Closed-walk bounds for the Kitaev model on a modulated square-octagon lattice, K = (1, 3, 2)

Spins 1/2, with their three Pauli matrices Γ, sit on an infinite square-octagon lattice with a periodic pattern of couplings. Its 2D cell has eight sites (A1 to A8), and A6(0,−1) is A6 shifted by (0,−1) cells. Each cell's twelve bonds form three symmetry classes:
class 1, K₁ = 1: A1–A8, A2–A3, A4–A5, A6–A7 (making dimers)
class 2, K₂ = 3: A1–A6, A2–A4, A3–A5, A7–A8 (making dimers)
class 3, K₃ = 2: A1–A2, A3–A6(0,−1), A4–A8(−1,0), A5–A7(−1,−1) (making dimers)
A site uses a different Γ for each of its bonds in H = Σ K ΓᵢΓⱼ. Bound the ground-state energy per site, e, without assuming a flux sector.

Bounds are rounded outwards (lower ones down, upper ones up), and any percentage after “over” down. Gaps come from the printed bounds.

Kitaev's mapping turns H into free Majorana fermions with conserved bond signs uᵢⱼ = −uⱼᵢ = ±1. For the best signs, e = −⟨|ε|⟩/2, averaged over the eigenvalues ε of Mᵢⱼ = iKuᵢⱼ. Row sums show |ε| ≤ 6. The moments μₙ = ⟨εⁿ⟩ count closed walks, and odd loops cancel against their reverses. Let w₁, w₂, w₃ be the mean product of iu around these loops, from −1 (π flux) to 1:
w₁: A1–A6–A7–A8, two squares a cell
w₂: A1–A2–A4–A8(−1,0)–A7(−1,0)–A5(0,1)–A3(0,1)–A6, one octagon a cell
w₃: A1–A2–A3–A6(0,−1)–A7(0,−1)–A5(1,0)–A4(1,0)–A8, one octagon a cell
With ΣK² = 14 at A1,
  μ₂ = 14
  μ₄ = 294 + 18w₁
  μ₆ = 7076 + 972w₁
  μ₈ = 182344 + 40248w₁ + 2592w₂ + 32w₃

Cauchy–Schwarz gives e ≥ −√μ₂/2 ≥ −1.8709. An even polynomial that touches t = |ε| from above at 2 and 5 uses more:
  5900 + 2211t² − 68t⁴ + t⁶ − 6860t = (t − 2)²(t − 5)²(59 + 14t + t²) ≥ 0.
Averaging gives 6860⟨|ε|⟩ ≤ 23938 − 252w₁, which is at most 24190, at w₁ = −1. So e ≥ −2419/1372 > −1.7632.

For a trial sector, take u = 1 along each bond as listed, but −1 on A3–A5, repeated in every cell. Then w₁ = −1, w₂ = −1 and w₃ = −1, and this sector has μ₄ = 276 and μ₆ = 6104. Hölder's inequality gives e ≤ −√(μ₂³/μ₄)/2 ≤ −1.5765, and polynomials under |ε| of degree 8, 12, 16, 20 and 60 give −1.7418, −1.7529, −1.7564, −1.7568 and −1.7570. An uncertified band sum is −1.7571.

Any even polynomial above |ε| on [0, 6] bounds e from below once every loop is given its worst flux. A linear program picks one of each degree, and Sturm's theorem checks it. The last two columns describe the uncertified optimum, and like the gap they use the loop relations.
degree | loop types | e ≥ | with loop relations | relative gap to −1.7570 | touches at t | w₁, w₂, w₃
2 | 0 | −1.8709 | −1.8709 | 6.5% | 3.7 | –
4 | 1 | −1.8069 | −1.8069 | 2.8% | 3.2, 6.0 | −1
6 | 1 | −1.7597 | −1.7597 | 0.15% | 2.2, 4.8 | −1
8 | 3 | −1.7588 | −1.7588 | 0.10% | 2.2, 4.8, 6.0 | −1, −1, −1
10 | 6 | −1.7580 | −1.7578 | 0.046% | 2.2, 3.7, 4.8 | −1, −1, −1
12 | 10 | −1.7575 | −1.7575 | 0.028% | 2.1, 3.3, 4.8, 6.0 | −1, −1, −1
14 | 17 | −1.7574 | −1.7572 | 0.011% | 1.9, 2.6, 4.6, 4.9 | −1, −1, −1
16 | 37 | −1.7574 | −1.7571 | 0.0057% | 1.9, 2.5, 4.6, 4.9, 6.0 | −1, −1, −1
18 | 76 | −1.7574 | −1.7571 | 0.0057% | 1.9, 2.5, 3.7, 4.7, 4.9 | −1, −1, −1
20 | 169 | −1.7574 | −1.7571 | 0.0057% | 1.9, 2.4, 2.5, 3.3, 4.7, 4.9, 6.0 | −1, −1, −1
The 11408 loop relations at degree 20 are among the linear inequalities that follow when two loops' signs fix that of a third.

The best lower bound is the table's entry for degree 16 with loop relations, from a separate polynomial that isn't printed. So −1.7571 ≤ e ≤ −1.7570. At degree 20 with the loop relations, w₁ ≥ −0.99 would force e ≥ −1.7569, so over 99% of those squares have π flux; and w₂ ≥ −0.98 would force e ≥ −1.7569, so over 99% of those octagons have π flux; and w₃ ≥ 0.66 would force e ≥ −1.7569, so over 17% of those octagons have π flux.